The monomer–dimer gas on a three-dimensional net with coordination 5, 6 and 7

The infinite net has sites A, B and C in each cell (r₁,r₂,r₃). The bonds are A–A(0,0,1), A–B, A–B(0,−1,0), A–C, A–C(0,−1,0), B–B(0,0,1), B–C(−1,0,0), C–C(0,1,0), C–C(0,0,1) and their translates, where a bare letter means cell 0. Dimers cover bonds, no two sharing a site, with activity z = 1/4. Bound the pressure p = lim (ln Z)/N per site.

Bounds are rounded outwards (lower ones down, upper ones up). Gaps and percentages come from the printed numbers.

By Heilmann–Lieb the matching polynomial's roots are real, with squares x ≤ 4(7 − 1) = 24. So p is the mean of g(x) = ½ ln(1 + (1/4)x), whose derivatives alternate in sign. By Godsil, ⟨xᵏ⟩ counts closed walks of length 2k on the tree of self-avoiding paths.

From A, the paths of 1, 2, … steps number 6, 30, 152, 760, 3764, and the closed walks of 2, 4, … steps 6, 6² + 2×5 + 2×4 + 2×6 = 66, 6³ + 2×6×30 + 2×5² + 2×4² + 2×6² + 152 = 882, then 13042 and 205372.
From B, the paths of 1, 2, … steps number 5, 24, 126, 636, 3176, and the closed walks of 2, 4, … steps 5, 5² + 2×5 + 2×4 + 6 = 49, 5³ + 2×5×24 + 2×5² + 2×4² + 6² + 126 = 609, then 8593 and 131157.
From C, the paths of 1, 2, … steps number 7, 38, 190, 924, 4482, and the closed walks of 2, 4, … steps 7, 7² + 2×5 + 4 + 4×6 = 87, 7³ + 2×7×38 + 2×5² + 4² + 4×6² + 190 = 1275, then 20223 and 336079.
With one ring of 3 bonds per cell, the mean first departs from that on the tree of all non-reversing paths at k = 3: 924 − 6×1/3 = 922.

For k = 0, 1, …, the moments mₖ = ⟨xᵏ⟩ begin 1, 6, 202/3, 922, 41858/3, 672608/3, 11246410/3, 64470132. The means of (24 − x)xᵏ begin 18, 230/3, 694, 24526/3, 331984/3, 4896182/3.

A Gauss, Radau or Lobatto rule replaces the spectrum by a few weighted nodes with the same moments up to order K, fixing none, one or both ends of x's range as nodes. The others are the roots of a polynomial that is orthogonal under the weight which vanishes at those ends. The rule integrates a Hermite interpolant of g, whose remainder has one sign, so rules with a node at 0 give lower bounds and the others upper bounds.
K = 1: Lobatto gives (3/4) g(0) + (1/4) g(24), so p ≥ 0.243.
   Gauss gives g(6), so p ≤ 0.459.
K = 2: Radau gives (47/101) g(0) + (54/101) g(101/9), so p ≥ 0.357.
   Radau gives (486/533) g(115/27) + (47/533) g(24) ≈ 0.331 + 0.086, so p ≤ 0.417.
K = 3: Lobatto gives 0.3971 g(0) + 0.5666 g(1041/115) + 0.03629 g(24) ≈ 0 + 0.335 + 0.035, so p ≥ 0.370.
   Gauss, from the roots of 141x² − 2331x + 4492, gives 0.6876 g(2.227) + 0.3124 g(14.30) ≈ 0.152 + 0.238, so p ≤ 0.390.
K = 4: Radau, from the roots of 1123x² − 24339x + 100570, gives 0.2998 g(0) + 0.50046 g(5.5567) + 0.1997 g(16.12) ≈ 0 + 0.2179 + 0.1613, so p ≥ 0.3792.
   Radau, from the roots of 1063x² − 15099x + 23326, gives 0.620294 g(1.7639) + 0.363942 g(12.44) + 0.0157640 g(24) ≈ 0.11330 + 0.25720 + 0.01534, so p ≤ 0.3859.
K = 5: Lobatto, from the roots of 326564x² − 6323297x + 22416503, gives 0.2702 g(0) + 0.47780 g(4.6727) + 0.245074 g(14.6905) + 0.006965 g(24) ≈ 0 + 0.18488 + 0.18892 + 0.00678, so p ≥ 0.3805.
   Gauss, from the roots of 180908x³ − 4845801x² + 31492307x − 29467084, gives 0.4979 g(1.121) + 0.3648 g(8.432) + 0.137285 g(17.2329) ≈ 0.06150 + 0.20684 + 0.11458, so p ≤ 0.3830.

Gaps are relative to the last row's midpoint, p ≈ 0.382, and K = 9 is skipped.
K | p ≥ | p ≤ | gap/p
6 | 0.38162 | 0.38248 | 0.23%
7 | 0.38178 | 0.38211 | 0.086%
8 | 0.38192 | 0.38205 | 0.034%
10 | 0.381964 | 0.381983 | 0.0050%
11 | 0.3819681 | 0.3819749 | 0.0018%
These rules and 11 exact moments took 6 s. The Mayer series begins 3/4 − 101/96 + 461/192 − 20929/3072 ≈ −4.714, with growing terms. At K = 8, knowing only x ≤ 48 gives p ≤ 0.38208, and having no ceiling p ≤ 0.38211, which multiply the gap by 1.2 and 1.5.

The covered share of the sites is ρ = ⟨zx/(1 + zx)⟩. Its derivatives in x alternate too, and the rules without the top node are Padé approximants. These are the first few.
ρ ≤ 6z/(1 + 6z) = 0.6000
ρ ≥ 54z/(9 + 101z) ≥ 0.3941
ρ ≤ (846z + 4492z²)/(141 + 2331z + 4492z²) ≤ 0.4901
ρ ≥ (20214z + 211256z²)/(3369 + 73017z + 301710z²) ≥ 0.4510
ρ ≤ (3256344z + 50681002z² + 88401252z³)/(542724 + 14537403z + 94476921z² + 88401252z³) ≤ 0.4679
K = 11 gives 0.462878 ≤ ρ ≤ 0.462946. The Bethe approximation, which ignores rings, gives p ≈ 0.382013, and that lies 0.010% of p above the upper bound.